Building the Kantorovich potential of four electrons on 7 sites of a triangular lattice

A finite lattice model has four electrons, at most one per site. Along two unit vectors at 60°, the sites are A (0,0), B (1,0), C (2,0), D (1,1), E (2,1), F (1,2), G (2,2):

  A B C
     D E
      F G

The Coulomb pair energy 100/r is rounded to w = 100, 58, 50, 38, 29 at squared distances r² = 1, 3, 4, 7, 12. The mean occupations are ρ = A 0.7, B 0.8, C 0.2, D 0.2, E 0.5, F 0.7, G 0.9. A plan is a mixture of configurations (lists of occupied sites) with these means, and V is the least mean repulsion of any plan. No quantum state with these occupations has less.

The pair energies are
    B   C   D   E   F   G
A 100  50  58  38  38  29
B     100 100  58  50  38
C         100 100  58  50
D             100 100  58
E                 100 100
F                     100

Given any potential u on the sites, call a configuration's repulsion minus its sum of u its net energy. If c is the lowest of the 35 net energies, averaging gives V ≥ c + Σ u_i ρ_i. Start from the Hartree potential Σ_{j≠i} w_ij ρ_j, rounded: u = A 173, B 208, C 271, D 313, E 273, F 238, G 192. The lowest is ACDG, with c = 345 − 173 − 271 − 313 − 192 = −604, so V ≥ −604 + 880.2 = 276.2.

If every lowest configuration has at most k electrons in a set S, but ρ(S) > k, raising u on S by δ gains δ(ρ(S) − k), until a fuller configuration ties. Each step scans many sets for an S with a large gain. It lists the configurations that are lowest, then one that ties with them soonest and its present net energy.
1. S = BEFG has ρ = 2.9 but gets 1 from ACDG. ACEF has 2 there, at 384 − 173 − 271 − 273 − 238 = −571, so δ = 33. Now u = (173, 241, 271, 313, 306, 271, 225), c = −637, V ≥ 338.9.
2. S = ABFG has ρ = 3.1 but gets 2 from ACDG, ACEF. ACFG has 3 there, at 325 − 173 − 271 − 271 − 225 = −615, so δ = 22. Now u = (195, 263, 271, 313, 306, 293, 247), c = −681, V ≥ 363.1.
3. S = ABG has ρ = 2.4 but gets at most 2 from ACDG, ACEF, ACFG. ABEG has 3 there, at 363 − 195 − 263 − 306 − 247 = −648, so δ = 33. Now u = (228, 296, 271, 313, 306, 293, 280), c = −747, V ≥ 376.3.
4. S = BDF has ρ = 1.7 but gets 1 from ABEG, ACDG, ACFG. BCFG has 2 there, at 396 − 296 − 271 − 293 − 280 = −744, so δ = 3. Now u = (228, 299, 271, 316, 306, 296, 280), c = −750, V ≥ 378.4.
5. S = EFG has ρ = 2.1 but gets at most 2 from ABEG, ACDG, ACFG, BCFG. BEFG has 3 there, at 446 − 299 − 306 − 296 − 280 = −735, so δ = 15. Now u = (228, 299, 271, 316, 321, 311, 295), c = −780, V ≥ 379.9.
6. S = ABDF has ρ = 2.4 but gets 2 from ABEG, ACFG, BCFG, BEFG. ABFG has 3 there, at 355 − 228 − 299 − 311 − 295 = −778, so δ = 2. Now u = (230, 301, 271, 318, 321, 313, 295), c = −784, V ≥ 380.7.
7. S = D has ρ = 0.2 but gets none from ABEG, ABFG, ACFG, BCFG, BEFG. ADEG has 1 there, at 383 − 230 − 318 − 321 − 295 = −781, so δ = 3. Now u = (230, 301, 271, 321, 321, 313, 295), c = −784, V ≥ 381.3.
8. S = ABCDEF has ρ = 3.1 but gets 3 from ABEG, ABFG, ACFG, ADEG, BCFG, BDEG, BDFG, BEFG. ABEF has 4 there, at 384 − 230 − 301 − 321 − 313 = −781, so δ = 3. Now u = (233, 304, 274, 324, 324, 316, 295), c = −793, V ≥ 381.6.

The lowest configurations can now be mixed into ρ, and such a plan attains the bound:
probability | configuration | repulsion | sum of u
0.3 | ABEG | 100 + 38 + 29 + 58 + 38 + 100 = 363 | 1156
0.2 | ACFG | 50 + 38 + 29 + 58 + 50 + 100 = 325 | 1118
0.2 | BDFG | 100 + 50 + 38 + 100 + 58 + 100 = 446 | 1239
0.1 | ABEF | 100 + 38 + 38 + 58 + 50 + 100 = 384 | 1177
0.1 | ABFG | 100 + 38 + 29 + 50 + 38 + 100 = 355 | 1148
0.1 | BEFG | 58 + 50 + 38 + 100 + 100 + 100 = 446 | 1239
Hence V = 0.3·363 + 0.2·325 + 0.2·446 + 0.1·384 + 0.1·355 + 0.1·446 = 381.6, which is 58.83 below the mean field, Σ_{i<j} w_ij ρ_i ρ_j = 440.43. Relative to that 58.83, the gap was 179% initially, 31% after step 2, 5.4% after step 4, 1.5% after step 6 and 0.51% after step 7.

An error in the potential leaves the bound valid, at this price:
change | a lowest configuration | change in c | change in Σ u_i ρ_i | loss
u_G + 5 | ABEG | −5 | 4.5 | 0.5
u_G − 5 | ABEF | 0 | −4.5 | 4.5
u_B + 5 | ABEF | −5 | 4 | 1
u_B − 5 | ACFG | 0 | −4 | 4
u_A + 5 | ABEF | −5 | 3.5 | 1.5
u_A − 5 | BCFG | 0 | −3.5 | 3.5
u_F + 5 | ABEF | −5 | 3.5 | 1.5
u_F − 5 | ABEG | 0 | −3.5 | 3.5